Forces and potentials from energy bounds for ¹A₁ and ³B₂ in two electrons on three charges 1/2 (isosceles triangle with apex angle 120°, R = 2.5 bohr)

Two electrons move in the continuum around fixed point charges: X(1) and X(3) are each a distance R from X(2), at an angle of 120°, where R = 2.5. In atomic units Ĥ = h₁ + h₂ + 1/r₁₂, with h = −∇²/2 − (1/2)/r_X(1) − (1/2)/r_X(2) − (1/2)/r_X(3). Energies omit the Coulomb energy among the centres, 2·(1/4)/2.5 + (1/4)/4.33 ≈ 0.258. The point group is C2v, with X(1) at (0, 2.17, −0.42), X(2) at (0, 0, 0.83) and X(3) at (0, −2.17, −0.42). In each of the sectors ¹A₁ (totally symmetric) and ³B₂ (transforming like y), the levels are E₀ ≤ E₁ ≤ …, with each multiplet counted once. What does an enclosure of E₀ prove about the exact state?

Bounds are rounded outwards (lower ones and ρ down, upper ones up), and the factor 2λ + 2c − s is rounded up. Relative widths come from the printed numbers.

Certified lower bounds on the levels of h include −0.5112 (1a₁), −0.3236 (1b₂), −0.2408 (2a₁), −0.1863 (3a₁), −0.1314 (2b₂) and −0.1274 (3b₂). Their sums bound the levels of Ĥ, as the repulsion is positive. Bazley's projection, 1/r₁₂ ≥ (Q r₁₂ Q)⁻¹ with Q spanned by the pairs of 40 orbitals, restores part of it:

sector | some low configurations without repulsion | Bazley's E₀ ≥ | Bazley's E₁ ≥
¹A₁ | (1a₁)² −1.0224, 1a₁ 2a₁ −0.7520, 1a₁ 3a₁ −0.6975 | −0.6890 | −0.5652
³B₂ | 1a₁ 1b₂ −0.8348, 1a₁ 2b₂ −0.6426, 1a₁ 3b₂ −0.6386 | −0.6097 | −0.5652

A normalized ψ of K correlated Gaussians has λ = ⟨Ĥ⟩ and r = (Ĥ − λ)ψ. Even with half its kinetic energy, h is certified to stay above −0.69. So with T the electrons' kinetic energy and any s > 0, Ĥ + c ≥ (T + s)/2 for c = 1.38 + s/2. Given ρ ≤ E₁ and μ ≥ ⟨r|(Ĥ + c)⁻¹|r⟩, the weighted Temple inequality bounds λ − E₀ by ε = μ(ρ + c)/(ρ − λ). Where Bazley's bound on E₀ is closer, ε is the distance to that. The part χ of ψ orthogonal to the exact state lies above ρ and has ⟨χ|Ĥ − E₀|χ⟩ ≤ ε, so ‖χ‖² ≤ b = ε/(ρ − λ) and ⟨χ|T|χ⟩ ≤ τ = 2ε + (2λ + 2c − s)b. By hydrogen's inequality ⟨χ|1/r|χ⟩ ≤ ‖χ‖‖∇χ‖, its 1/r₁₂ is at most √(bτ), and its Σ1/r over both electrons twice that. For an operator A ≥ 0, √⟨A⟩ obeys the triangle inequality, so the exact mean lies between the two values (√⟨ψ|A|ψ⟩ ± √⟨χ|A|χ⟩)², once the larger is divided by 1 − b. Each step is rounded outwards, with μ covering the rounding of λ, and each ± has one more unit in its last digit for the rounding of the root before it.

¹A₁ has ρ = −0.566, s = 0.5 and c = 1.63. Some smaller bases give:

K | λ | μ | ε | b | τ | √(T in ψ) ± √τ | exact T
32 | −0.68393 | 0.000149 | 0.00135 | 0.0115 | 0.0188 | 0.576 ± 0.139 | [0.19, 0.52]
64 | −0.683988 | 1.77×10⁻⁵ | 0.000160 | 0.00136 | 0.00223 | 0.5765 ± 0.0474 | [0.27, 0.39]
128 | −0.6839943 | 1.73×10⁻⁶ | 0.0000157 | 0.000134 | 0.000219 | 0.5766 ± 0.0149 | [0.315, 0.350]

At K = 256 (86 s), λ = −0.68399492 and μ = 2.22×10⁻⁷. Rounding up, ε = 0.00000201, b = 0.00000201/0.11799492 = 1.71×10⁻⁵, τ = 2·0.00000201 + 1.40·1.71×10⁻⁵ = 2.80×10⁻⁵ and √(bτ) = 2.19×10⁻⁵.

A | mean in ψ | its root ± √(bound in χ) | exact mean | relative width
T | 0.332411 | 0.57655 ± 0.00531 | [0.326, 0.339] | 3.9%
1/r₁₂ | 0.270697 | 0.52029 ± 0.00469 | [0.2658, 0.2757] | 3.7%
Σ1/r_X(1) | 0.806626 | 0.89812 ± 0.00663 | [0.794, 0.819] | 3.1%
Σ1/r_X(2) | 0.960955 | 0.98028 ± 0.00663 | [0.947, 0.975] | 2.9%

³B₂ has ρ = −0.566, s = 0.5 and c = 1.63. Some smaller bases give:

K | λ | μ | ε | b | τ | √(T in ψ) ± √τ | exact T
32 | −0.60794 | 0.000168 | 0.00176 | 0.0420 | 0.0687 | 0.629 ± 0.264 | [0.13, 0.84]
64 | −0.608012 | 1.82×10⁻⁵ | 0.000461 | 0.0110 | 0.0180 | 0.629 ± 0.136 | [0.24, 0.60]
128 | −0.6080187 | 2.30×10⁻⁶ | 0.0000583 | 0.00139 | 0.00228 | 0.6293 ± 0.0479 | [0.33, 0.46]

At K = 256 (87 s), λ = −0.60801949 and μ = 3.66×10⁻⁷. Rounding up, ε = 0.00000927, b = 0.00000927/0.04201949 = 0.000221, τ = 2·0.00000927 + 1.55·0.000221 = 0.000362 and √(bτ) = 0.000283.

A | mean in ψ | its root ± √(bound in χ) | exact mean | relative width
T | 0.39597 | 0.6293 ± 0.0192 | [0.372, 0.421] | 12%
1/r₁₂ | 0.20167 | 0.4491 ± 0.0170 | [0.186, 0.218] | 16%
Σ1/r_X(1) | 0.79601 | 0.8922 ± 0.0239 | [0.753, 0.840] | 11%
Σ1/r_X(2) | 0.81931 | 0.9052 ± 0.0239 | [0.776, 0.864] | 11%

The total energy E is E₀ ∈ [λ − ε, λ] plus the centres' own [0.2577, 0.2578]. The virial theorem gives the force on a uniform stretch, −R dE/dR = E + ⟨T⟩:

state | E | E + ⟨T⟩ | dE/dR | the frame tends to
¹A₁ | [−0.4263, −0.4261] | [−0.1003, −0.0871] | [0.0348, 0.0402] | shrink
³B₂ | [−0.3504, −0.3502] | [0.0216, 0.0708] | [−0.029, −0.008] | expand

The exact means are ordered (with overlapping ones in braces) as follows.
T: ¹A₁ < ³B₂
1/r₁₂: ³B₂ < ¹A₁
Σ1/r_X(1): {³B₂, ¹A₁}
Σ1/r_X(2): ³B₂ < ¹A₁